The saturation field of the Hubbard model with correlated hopping on the staggered dimer ladder

Spin-½ electrons move on an infinite one-dimensional lattice with sites A, B, C and D in each cell. Each cell's bonds, with the far end's cell offset in brackets, are of three types:
  α (strong legs): A–B, D–C(1), with t = 1, κ = 0.4
  β (weak legs): C–D, B–A(1), with t = 0.3, κ = 0.12
  γ (rungs): A–C, B–D, with t = 0.5, κ = 0.2
Each site has three bonds.

  H = Σ_bonds [−t T_ij + κ(X_ij + X_ji)] + Σ_sites U d_i,

with T_ij = Σ_σ (c†_iσ c_jσ + h.c.), n_i = n_i↑ + n_i↓, d_i = n_i↑ n_i↓ and X_ij = Σ_σ (c†_iσ c_jσ + h.c.) n_i,−σ. Here U = 6. There is n = 1 electron per site. A field adds −ω times the total Sᶻ. What is the least ω = ω_c at which the state with all spins up is a ground state?

Bounds are rounded outwards (lower ones down, upper ones up), and Lanczos's values of Δ up; a tiny safety margin can shift even round values. Percentages come from the printed bounds.

A lower bound on ω_c. The polarized state cannot hop, and is an eigenstate of H with energy 0 per site. If one flipped spin changes H by Δ, a dilute gas of them wins for ω < −Δ. Apply S⁻_A − S⁻_B − S⁻_C + S⁻_D, summed over the cells R with phase exp(ikR) at k = 0. Lanczos's recursion from this state has the diagonal elements 0, 6, 6, 6, 6 and squared couplings 1.9296, 369/335, ≈1.8965, ≈0.44520. Numbers marked ≈ are rounded from exact fractions, which the later steps use. Two vectors give Δ = 3 − √(9 + 1.9296) ≤ −0.3059, and further ones −0.3142, −0.3146 and −0.3147.
A larger basis has every configuration, up to translation, that H reaches in a few steps from a flip within one site. With 160 of them, the lowest Δ is about −0.315 at k = 0, −0.313 at π/6, −0.307 at π/3, −0.299 at π/2, −0.288 at 2π/3, −0.277 at 5π/6 and −0.267 at π. At k = 0 the proved bounds are:
steps | configurations | ω_c is at least
1 | 16 | 0.3059
2 | 32 | 0.3144
3 | 48 | 0.3147
Going on to 192 configurations adds nothing at this precision.
The flip can also fall apart. A hole at k = 0 changes H by at most −1.8000, and a distant down electron at k = 0 by at most 5.6400, which together prove nothing.

An upper bound. Spread the terms of one cell of H − ωSᶻ − μ Σ n_i over equivalent places in a cluster operator h, or in several (I, II, …). The whole is then a positive sum of symmetric copies of these, so if all spins up is lowest in each, it is an exact ground state. The table has the least ω for which this was proved, with each type of term's total shared equally and with the shares optimized. In equal sharing, each of several clusters counts once for every symmetric copy that it has per cell. All sites are equivalent. Sites are named by position, so B1 is site B of cell 1.
row | sites | bonds | equal weights | optimized | excess over 0.3147 | seconds
(a) | A0 B0; A0 C0; B0 A1 | 1α; 1γ; 1β | 1.687 | 0.697 | 121% | 0.1
(b) | A0 B0 C0; A0 B0 A1 | 1α 1γ; 1α 1β | 0.748 | 0.436 | 39% | 0.3
(c) | A0 B0 C0 D0 | 1α 1β 2γ | 0.876 | 0.448 | 42% | <0.1
(d) | A0 B0 D0 A1 | 1α 1β 1γ | 0.940 | 0.359 | 14% | 0.2
(e) | A0 B0 C0 D0 C1 | 2α 1β 2γ | 0.455 | 0.341 | 8.4% | 0.9
(f) | A0 B0 D0 A1 B1 C1 | 3α 1β 2γ | 0.449 | 0.328 | 4.2% | 1
(g) | A0 B0 C0 D0 A1 C1 | 2α 2β 3γ | 0.564 | 0.327 | 3.9% | 1
(h) | A0 B0 C0 D0 A1 B1 C1 | 3α 2β 3γ | 0.416 | 0.321 | 2.0% | 6

Row (a), with sites numbered from 1 as listed, has bonds α 12 in I, γ 12 in II and β 12 in III. At ω = 0.7 and μ = 2.346, take
  h on I = −2 T_12 + 1.6(X_12 + X_21)/2 + 13.333(d_1 + d_2)/2 − 3.371(n_1 + n_2)/2 − 1.553(Sᶻ_1 + Sᶻ_2)/2.
  h on II = −T_12 + 0.8(X_12 + X_21)/2 + 6.667(d_1 + d_2)/2 − 3.007(n_1 + n_2)/2 − 0.778(Sᶻ_1 + Sᶻ_2)/2.
  h on III = −0.6 T_12 + 0.48(X_12 + X_21)/2 + 4(d_1 + d_2)/2 − 3.006(n_1 + n_2)/2 − 0.469(Sᶻ_1 + Sᶻ_2)/2.
All spins up has −4.1475, −3.396 and −3.2405. With Sᶻ lower by ½, 1, 3/2, … the lowest levels exceed that by about 0.07, 0.002, 0.85, 1.55 on I; 0.70, 0.002, 1.09, 0.78 on II; 0.49, 0.002, 0.73, 0.47 on III. So ω_c ≤ 0.7. The table's 0.697 has a separate certificate, not shown, with less rounded coefficients.

Row (c) has bonds α 12, β 34, γ 13 24. At ω = 0.45 and μ = 2.784, take
  h = −2 T_12 − 0.6 T_34 − (T_13 + T_24)/2 + 1.6(X_12 + X_21)/2 + 0.48(X_34 + X_43)/2 + 0.496(X_13 + X_24)/2 + 0.304(X_31 + X_42)/2 + 18.399(d_1 + d_2)/2 + 5.601(d_3 + d_4)/2 − 9.948(n_1 + n_2)/2 − 1.188(n_3 + n_4)/2 − 1.314(Sᶻ_1 + Sᶻ_2)/2 − 0.486(Sᶻ_3 + Sᶻ_4)/2.
All spins up has −12.036. The levels exceed that by about 0.04, 0.003, 0.13, 0.11, 0.38, 0.52, 1.59, 1.80. So ω_c ≤ 0.45. The table's 0.448 has a separate certificate.

Row (d) has bonds α 12, β 24, γ 23. At ω = 0.36 and μ = 2.712, take
  h = −2 T_12 − 0.6 T_24 − T_23 + 1.019 X_12 + 0.581 X_21 + 0.091 X_24 + 0.389 X_42 + 0.226 X_23 + 0.574 X_32 + 3.075 d_1 + 20.069 d_2 + 0.851 d_3 + 0.005 d_4 − 1.796 n_1 − 8.523 n_2 − 0.492 n_3 − 0.037 n_4 − 0.496 Sᶻ_1 − 0.718 Sᶻ_2 − 0.158 Sᶻ_3 − 0.068 Sᶻ_4.
All spins up has −11.568. The levels exceed that by about 0.0008, 0.002, 0.01, 0.07, 0.20, 0.24, 1.35, 1.44. So ω_c ≤ 0.36. The table's 0.359 has a separate certificate.

Row (f) has bonds α 12 36 45, β 24, γ 23 46. At ω = 0.33 and μ = 4.038, take
  h = −1.633(T_12 + T_45)/2 − 0.367 T_36 − 0.6 T_24 − (T_23 + T_46)/2 + 0.372(X_12 + X_54)/2 + 1.032(X_21 + X_45)/2 + 0.196(X_36 + X_63)/2 + 0.48(X_24 + X_42)/2 + 0.55(X_23 + X_46)/2 + 0.25(X_32 + X_64)/2 + 0.219(d_1 + d_5)/2 + 18.527(d_2 + d_4)/2 + 5.254(d_3 + d_6)/2 − 0.235(n_1 + n_5)/2 − 12.994(n_2 + n_4)/2 − 2.923(n_3 + n_6)/2 − 0.367(Sᶻ_1 + Sᶻ_5)/2 − 0.609(Sᶻ_2 + Sᶻ_4)/2 − 0.344(Sᶻ_3 + Sᶻ_6)/2.
All spins up has −16.812. The levels exceed that by about 0.08, 0.002, 0.08, 0.04, 0.13, 0.11, 0.38, 0.37, 0.70, 0.80, 1.22, 1.32. So ω_c ≤ 0.33. The table's 0.328 has a separate certificate.

Row (h) is best, and equal weights reach only 0.416. Result: 0.3147 ≤ ω_c ≤ 0.321. So no larger complex can lie more than 0.0063 per flip below the best of the trial states. The upper bound comes from row (h), by a separate certificate that is not shown.